Local energies of the spin-1 Heisenberg chain with single-ion anisotropy

Each site n ∈ ℤ has a spin Sₙ of length 1 (ħ = 1), and

H = Σₙ [Sₙ·Sₙ₊₁ + (Sᶻₙ)²].

Bound the ground-state energy per site, e, by Barta's inequality with Jastrow functions.

Bounds are rounded outwards (lower ones down, upper ones and ⟨H⟩ up), but values after ≈ are rounded to the nearest. Gaps come from the printed bounds.

Turning S₁, S₃, … by π about z leaves no positive off-diagonal element. The ground state is then nonnegative, so for any ψ > 0, e is an average of the local energy Hψ/ψ per site over configurations, and at least its minimum. For spins of length s and z component m, put ψ = φ Π √binomial(2s, s + m). A step from m to m ± 1 then contributes s ∓ m in place of a square root. In patterns, +, 0 and − are m = 1, 0 and −1.

For φ = 1 the local energy is 2 on the repeated pattern +, −1 on 0, −0.5 on +0, −2 on +− and −1.25 on +0+−, and a search of all patterns finds nothing lower than −2.

For φ = Πₙ u^((Sᶻₙ)²), lowering Sᶻₙ and raising Sᶻₙ₊₁ multiplies φ by u^(−2Sᶻₙ + 2Sᶻₙ₊₁ + 2) (with the values before the move).

pattern | local energy | at u = 6/5
+ | 2 | 2.0000
0 | −u² | −1.4400
+0 | −0.5 | −0.5000
+− | −2u⁻² | −1.3889
+000 | −0.25 − 0.5u² | −0.9700

Each piece of the local energy depends on at most two consecutive spins, so a configuration is a path through overlapping words, and the lowest is a cycle. The table shows a few, including the lowest from a search of them all, the pattern 0, so e ≥ −1.44. In units of 1/450, the pieces that depend on a word's last spin and on none later add up to 900 on ++, −450 on +0, −625 on +−, 0 on 0+, −648 on 00, 0 on 0−, −625 on −+, −450 on −0, 900 on −−. Each is at least −648.

For φ = Πₙ u^((Sᶻₙ)²) v^(SᶻₙSᶻₙ₊₁), lowering Sᶻₙ and raising Sᶻₙ₊₁ multiplies φ by u^(−2Sᶻₙ + 2Sᶻₙ₊₁ + 2) v^(−Sᶻₙ₋₁ + Sᶻₙ − Sᶻₙ₊₁ + Sᶻₙ₊₂ − 1).

pattern | local energy | at u = 6/7, v = 5/7
+ | 2 | 2.0000
0 | −u²v⁻¹ | −1.0286
+0 | 0.5 − v | −0.2143
+− | −2u⁻²v³ | −0.9921
+0− | −1/3 − (2/3)u⁻²v | −0.9815
++−− | 1 − u⁻²v⁻¹ | −0.9056

With words of four spins, the search finds no cycle below the pattern 0, so e ≥ −36/35 ≈ −1.0286.

For φ = Πₙ u^((Sᶻₙ)²) v^(SᶻₙSᶻₙ₊₁) w^(SᶻₙSᶻₙ₊₂) t^(SᶻₙSᶻₙ₊₃), lowering Sᶻₙ and raising Sᶻₙ₊₁ multiplies φ by u^(−2Sᶻₙ + 2Sᶻₙ₊₁ + 2) v^(−Sᶻₙ₋₁ + Sᶻₙ − Sᶻₙ₊₁ + Sᶻₙ₊₂ − 1) w^(−Sᶻₙ₋₂ + Sᶻₙ₋₁ − Sᶻₙ₊₂ + Sᶻₙ₊₃) t^(−Sᶻₙ₋₃ + Sᶻₙ₋₂ − Sᶻₙ₊₃ + Sᶻₙ₊₄).

pattern | local energy | at u = 11/16, v = 1/2, w = 13/16, t = 15/16
+ | 2 | 2.0000
0 | −u²v⁻¹ | −0.9453
+0 | 0.5 − vw⁻²t² | −0.1657
+− | −2u⁻²v³w⁻⁴t⁴ | −0.9375
++−−0 | 1 − 0.4(u⁻²v⁻¹w²t² + v⁻²w²t²) | −0.9104
++0−−0 | 1 − (2/3)v⁻²wt² | −0.9043
++−−+− | 2/3 − (1/3)(u⁻²v⁻¹w⁴t⁻⁴ + u⁻²v³t⁻⁴) − (2/3)u⁻²v | −0.94843

With words of eight spins, the search finds no cycle below the pattern ++−−+−, so e ≥ −0.9485.

A matrix-product state of bond dimension 32 gives e ≤ −0.854. Each row below optimizes one factor for every product of z components of its type and of even degree. The factors printed above were simplified, so a row of the same type can do better. A gap is the distance to −0.854 as a fraction of that bound's depth below the infinite-temperature energy of 2/3.

products | factors | e ≥ | gap | some lowest patterns | ⟨H⟩ in ψ | time
one site | 1 | −1.415 | 37% | 0, +− | −0.384 | 0.01 s
pairs, distance ≤ 1 | 2 | −1.00001 | 9.6% | 0, +−, ++−− | −0.750 | 0.01 s
pairs, distance ≤ 2 | 3 | −1.00001 | 9.6% | 0, +−, +−0 | −0.750 | 0.01 s
pairs, distance ≤ 3 | 4 | −0.944 | 5.9% | 0, +−, ++−−0 | −0.821 | 0.05 s
pairs, distance ≤ 4 | 5 | −0.944 | 5.9% | 0, +−, ++−−0 | not computed | 0.3 s
degree ≤ 4, distance ≤ 2 | 8 | −0.950 | 6.3% | 0, +−, +0− | −0.738 | 0.03 s
degree ≤ 4, distance ≤ 3 | 17 | −0.910 | 3.7% | 0, +−, +0− | −0.805 | 0.1 s

So local energies and that state give −0.910 ≤ e ≤ −0.854. The lower bound comes from the optimized factors of the row “degree ≤ 4, distance ≤ 3”, by a separate certificate that is not printed. For comparison, locally translation-invariant density matrices on five spins give e ≥ −0.910 (0.2 s).